Testing second-order perturbation theory for a linear rotor in an axial field

(a) A linear rotor has H = L² + V with V = −2 cos θ − cos²θ, in units of its rotational constant. E₀ is its lowest energy. Let C be the energy through second order in P = V. First order is too high and the second-order term is negative, which suggests E₀ ≥ C. Prove or refute this.
(b) As in (a), with V = −2 cos θ − 3 cos²θ.

Bounds are rounded outwards (lower ones down, upper ones up), and in the proof C is rounded towards E₀. Gaps and percentages come from the rounded numbers as printed.

(a) The ground state has no node, so work among functions of θ alone. Here ∇²ψ = ψ″ + ψ′ cot θ, with weight sin θ. With c = cos θ ∈ [−1, 1], V = −c² − 2c.

Without P = −c² − 2c the state is φ = 1, at energy 0. Averaging over the normalized measure, ⟨cⁿ⁺²⟩/⟨cⁿ⟩ = (n + 1)/(n + 3) and odd moments vanish, so ⟨c²⟩ = 1/3 and ⟨c⁴⟩ = 1/5. Then the first order is ⟨−c² − 2c⟩ = −1/3. The correction gφ solves −∇²g = c² + 2c − 1/3, and matching powers gives g = c²/6 + c. The second order is
  ⟨g(P + 1/3)⟩ = ⟨−c⁴/6 − 4c³/3 − 35c²/18 + c/3⟩ = −1/30 − 35/54 = −92/135
so C = −1/3 − 92/135 = −137/135 < −1.0148.

For real W(θ), integrating ‖ψ′ + Wψ‖² by parts gives H = A†A + U, with A = d/dθ + W and U = V + div W − W², where div W = W′ + W cot θ. As A†A ≥ 0, E₀ ≥ inf U, and a number lies under U if the difference can be written with no negative term. With W = a sin θ, U = (a² − 1)c² + (2a − 2)c − a², and inf U is largest near a = 1.00. For W = sin θ,
  div W = 2c and W² = 1 − c²
  U = −1
so E₀ ≥ −1. That exceeds C, so the claim is true here.

Upper bound. The mean energy of any trial state is at least E₀. Take ψ = 1 + c, so that ψ′ = −sin θ. Averaging over the normalized measure, ⟨cⁿ⁺²⟩/⟨cⁿ⟩ = (n + 1)/(n + 3) and odd moments vanish, so ⟨c²⟩ = 1/3 and ⟨c⁴⟩ = 1/5. Then
  norm = ⟨c² + 2c + 1⟩ = 1/3 + 1 = 4/3
  kinetic = ⟨−c² + 1⟩ = −1/3 + 1 = 2/3
  potential = ⟨−c⁴ − 4c³ − 5c² − 2c⟩ = −1/5 − 5/3 = −28/15
and E₀ ≤ (2/3 − 28/15)/(4/3) = −9/10 = −0.9.

A more flexible state does better. Take ψ = 1 + 11c/10 + c²/2, so that ψ′ = (−c − 11/10) sin θ. With ⟨c⁶⟩ = 1/7 as well,
  norm = ⟨c⁴/4 + 11c³/10 + 221c²/100 + 11c/5 + 1⟩ = 1/20 + 221/300 + 1 = 134/75
  kinetic = ⟨−c⁴ − 11c³/5 − 21c²/100 + 11c/5 + 121/100⟩ = −1/5 − 7/100 + 121/100 = 47/50
  potential = ⟨−c⁶/4 − 8c⁵/5 − 441c⁴/100 − 331c³/50 − 27c²/5 − 2c⟩ = −1/28 − 441/500 − 9/5 = −2378/875
and E₀ ≤ (47/50 − 2378/875)/(134/75) = −9333/9380 < −0.9949.

So −1.0000 ≤ E₀ ≤ −0.9949, a gap of 0.26% of the zero-point energy (2.00). Numerically (uncertified) E₀ ≈ −1.00000. On the same scale the lower bound misses it by under 0.001%, and the upper bounds −0.9000 and −0.9949 by 5.0% and 0.26%. C ≈ −1.01481 lies below the numerical E₀ by 0.74% of that scale.

(b) With c = cos θ ∈ [−1, 1], V = −3c² − 2c.

Without P = −3c² − 2c the state is φ = 1, at energy 0. Averaging over the normalized measure, ⟨cⁿ⁺²⟩/⟨cⁿ⟩ = (n + 1)/(n + 3) and odd moments vanish, so ⟨c²⟩ = 1/3 and ⟨c⁴⟩ = 1/5. Then the first order is ⟨−3c² − 2c⟩ = −1. The correction gφ solves −∇²g = 3c² + 2c − 1, and matching powers gives g = c²/2 + c. The second order is
  ⟨g(P + 1)⟩ = ⟨−3c⁴/2 − 4c³ − 3c²/2 + c⟩ = −3/10 − 1/2 = −4/5
so C = −1 − 4/5 = −9/5 = −1.8.

Take ψ = 1 + 3c/2 + c², so that ψ′ = (−2c − 3/2) sin θ. Averaging over the normalized measure, ⟨cⁿ⁺²⟩/⟨cⁿ⟩ = (n + 1)/(n + 3) and odd moments vanish, so ⟨c²⟩ = 1/3, ⟨c⁴⟩ = 1/5 and ⟨c⁶⟩ = 1/7. Then
  norm = ⟨c⁴ + 3c³ + 17c²/4 + 3c + 1⟩ = 1/5 + 17/12 + 1 = 157/60
  kinetic = ⟨−4c⁴ − 6c³ + 7c²/4 + 6c + 9/4⟩ = −4/5 + 7/12 + 9/4 = 61/30
  potential = ⟨−3c⁶ − 11c⁵ − 75c⁴/4 − 35c³/2 − 9c² − 2c⟩ = −3/7 − 15/4 − 3 = −201/28
and E₀ ≤ (61/30 − 201/28)/(157/60) = −2161/1099 < −1.966. That is less than C, so the claim is false.

A valid lower bound. With W = (bc + a) sin θ, U = b²c⁴ + 2abc³ + (a² − b² + 3b − 3)c² + (−2ab + 2a − 2)c − a² − b, and inf U is largest near a = 1.04 and b = 0.466. For W = (c/2 + 1) sin θ,
  div W = 3c²/2 + 2c − 1/2 and W² = −c⁴/4 − c³ − 3c²/4 + c + 1
  U = c⁴/4 + c³ − 3c²/4 − c − 3/2
  U + 87/40 = c⁴/4 + c³ − 3c²/4 − c + 27/40 = (c − 3/4)²[(c + 1)(c/4 + 9/8) + 3/64] + (81/5120 − c/64) ≥ 0
so E₀ ≥ −87/40 = −2.175.

So −2.175 ≤ E₀ ≤ −1.966, a gap of 7.0% of the zero-point energy (3.00). Numerically (uncertified) E₀ ≈ −2.0024. On the same scale the lower bound misses it by 5.8%, and the upper by 1.2%. C = −1.8 lies above the numerical E₀ by 6.7% of that scale.